Local energies of the spin-1 XX chain with single-ion anisotropy and biquadratic exchange

Each site n ∈ ℤ has a spin Sₙ of length 1 (ħ = 1), and

H = Σₙ [SˣₙSˣₙ₊₁ + SʸₙSʸₙ₊₁ + 0.25 (Sᶻₙ)² − 0.25 (Sₙ·Sₙ₊₁)²].

Bound the ground-state energy per site, e, by Barta's inequality with Jastrow functions.

Bounds are rounded outwards (lower ones down, upper ones and ⟨H⟩ up). Gaps come from the printed bounds.

Turning S₁, S₃, … by π about z leaves no positive off-diagonal element. The ground state is then nonnegative, so for any ψ > 0, e is an average of the local energy Hψ/ψ per site over configurations, and at least its minimum. For spins of length s and z component m, put ψ = φ Π √binomial(2s, s + m). A step from m to m ± 1 then contributes s ∓ m in place of a square root. In patterns, +, 0 and − are m = 1, 0 and −1.

For φ = 1 the local energy is 0 on the repeated pattern +, −1.75 on 0, −1.125 on +0, −3 on +−, −2 on ++− and −2.0625 on +0+−, and a search of all patterns finds nothing lower than −3.

For φ = Πₙ u^((Sᶻₙ)²), lowering Sᶻₙ and raising Sᶻₙ₊₁ multiplies φ by u^(−2Sᶻₙ + 2Sᶻₙ₊₁ + 2); lowering Sᶻₙ twice and raising Sᶻₙ₊₁ twice, by 1 (with the values before the move).

pattern | local energy | at u = 6/5
+ | 0 | 0.0000
0 | −0.5 − 1.25u² | −2.3000
+0 | −1.125 | −1.1250
+− | −0.5 − 2.5u⁻² | −2.2361
+000 | −0.8125 − 0.625u² | −1.7125

Each piece of the local energy depends on at most two consecutive spins, so a configuration is a path through overlapping words, and the lowest is a cycle. The table shows a few, including the lowest from a search of them all, the pattern 0, so e ≥ −2.3. In units of 1/360, the pieces that depend on a word's last spin and on none later add up to 0 on ++, −450 on +0, −805 on +−, −360 on 0+, −828 on 00, −360 on 0−, −805 on −+, −450 on −0, 0 on −−. Each is at least −828.

For φ = Πₙ u^((Sᶻₙ)²) v^(SᶻₙSᶻₙ₊₁) w^(SᶻₙSᶻₙ₊₂) t^(SᶻₙSᶻₙ₊₃), lowering Sᶻₙ and raising Sᶻₙ₊₁ multiplies φ by u^(−2Sᶻₙ + 2Sᶻₙ₊₁ + 2) v^(−Sᶻₙ₋₁ + Sᶻₙ − Sᶻₙ₊₁ + Sᶻₙ₊₂ − 1) w^(−Sᶻₙ₋₂ + Sᶻₙ₋₁ − Sᶻₙ₊₂ + Sᶻₙ₊₃) t^(−Sᶻₙ₋₃ + Sᶻₙ₋₂ − Sᶻₙ₊₃ + Sᶻₙ₊₄); lowering Sᶻₙ twice and raising Sᶻₙ₊₁ twice, by v^(−2Sᶻₙ₋₁ + 2Sᶻₙ₊₂) w^(−2Sᶻₙ₋₂ + 2Sᶻₙ₋₁ − 2Sᶻₙ₊₂ + 2Sᶻₙ₊₃) t^(−2Sᶻₙ₋₃ + 2Sᶻₙ₋₂ − 2Sᶻₙ₊₃ + 2Sᶻₙ₊₄).

pattern | local energy | at u = 13/15, v = 17/25, w = 15/17, t = 24/25
+ | 0 | 0.0000
0 | −0.5 − 1.25u²v⁻¹ | −1.8807
+0 | −0.125 − vw⁻²t² | −0.9299
+− | −0.25 − 2.5u⁻²v³w⁻⁴t⁴ − 0.25v⁴w⁻⁸t⁸ | −1.8214
++−− | −0.125 − 1.25u⁻²v⁻¹w⁴ − 0.125v⁻⁴w⁸ | −1.8232
+++−−− | −1/12 − (5/6)u⁻²v⁻¹t⁴ − (1/12)v⁻⁴t⁸ | −1.7503
++−+−− | −0.25 − (5/12)(u⁻²v⁻¹w⁴t⁻⁴ + u⁻²v³t⁻⁴) − (5/6)u⁻²v − (1/24)(v⁻⁴w⁸t⁻⁸ + v⁴t⁻⁸) | −1.9036

With words of eight spins, the search finds no cycle below the pattern ++−+−−, so e ≥ −1.9036.

A matrix-product state of bond dimension 32 gives e ≤ −1.610. Each row below optimizes one factor for every product of z components of its type and of even degree. The factors printed above were simplified, so a row of the same type can do better. A gap is the distance to −1.610 as a fraction of that bound's depth below the infinite-temperature energy of −1/6.

products | factors | e ≥ | gap | some lowest patterns | ⟨H⟩ in ψ | time
one site | 1 | −2.268 | 46% | 0, +− | −1.324 | 0.01 s
pairs, distance ≤ 1 | 2 | −1.926 | 22% | 0, +−, ++−− | −1.476 | 0.01 s
pairs, distance ≤ 2 | 3 | −1.926 | 22% | 0, +−, ++− | −1.437 | 0.01 s
pairs, distance ≤ 3 | 4 | −1.876 | 18% | 0, +−, ++−− | −1.543 | 0.06 s
pairs, distance ≤ 4 | 5 | −1.876 | 18% | 0, +−, ++−− | not computed | 0.6 s
degree ≤ 4, distance ≤ 2 | 8 | −1.712 | 7.1% | 0, +−, +0− | −1.530 | 0.03 s
degree ≤ 4, distance ≤ 3 | 17 | −1.665 | 3.8% | 0, +−, +0−0 | −1.563 | 0.2 s

So local energies and that state give −1.665 ≤ e ≤ −1.610. The lower bound comes from the optimized factors of the row “degree ≤ 4, distance ≤ 3”, by a separate certificate that is not printed. For comparison, locally translation-invariant density matrices on five spins give e ≥ −1.665 (0.3 s).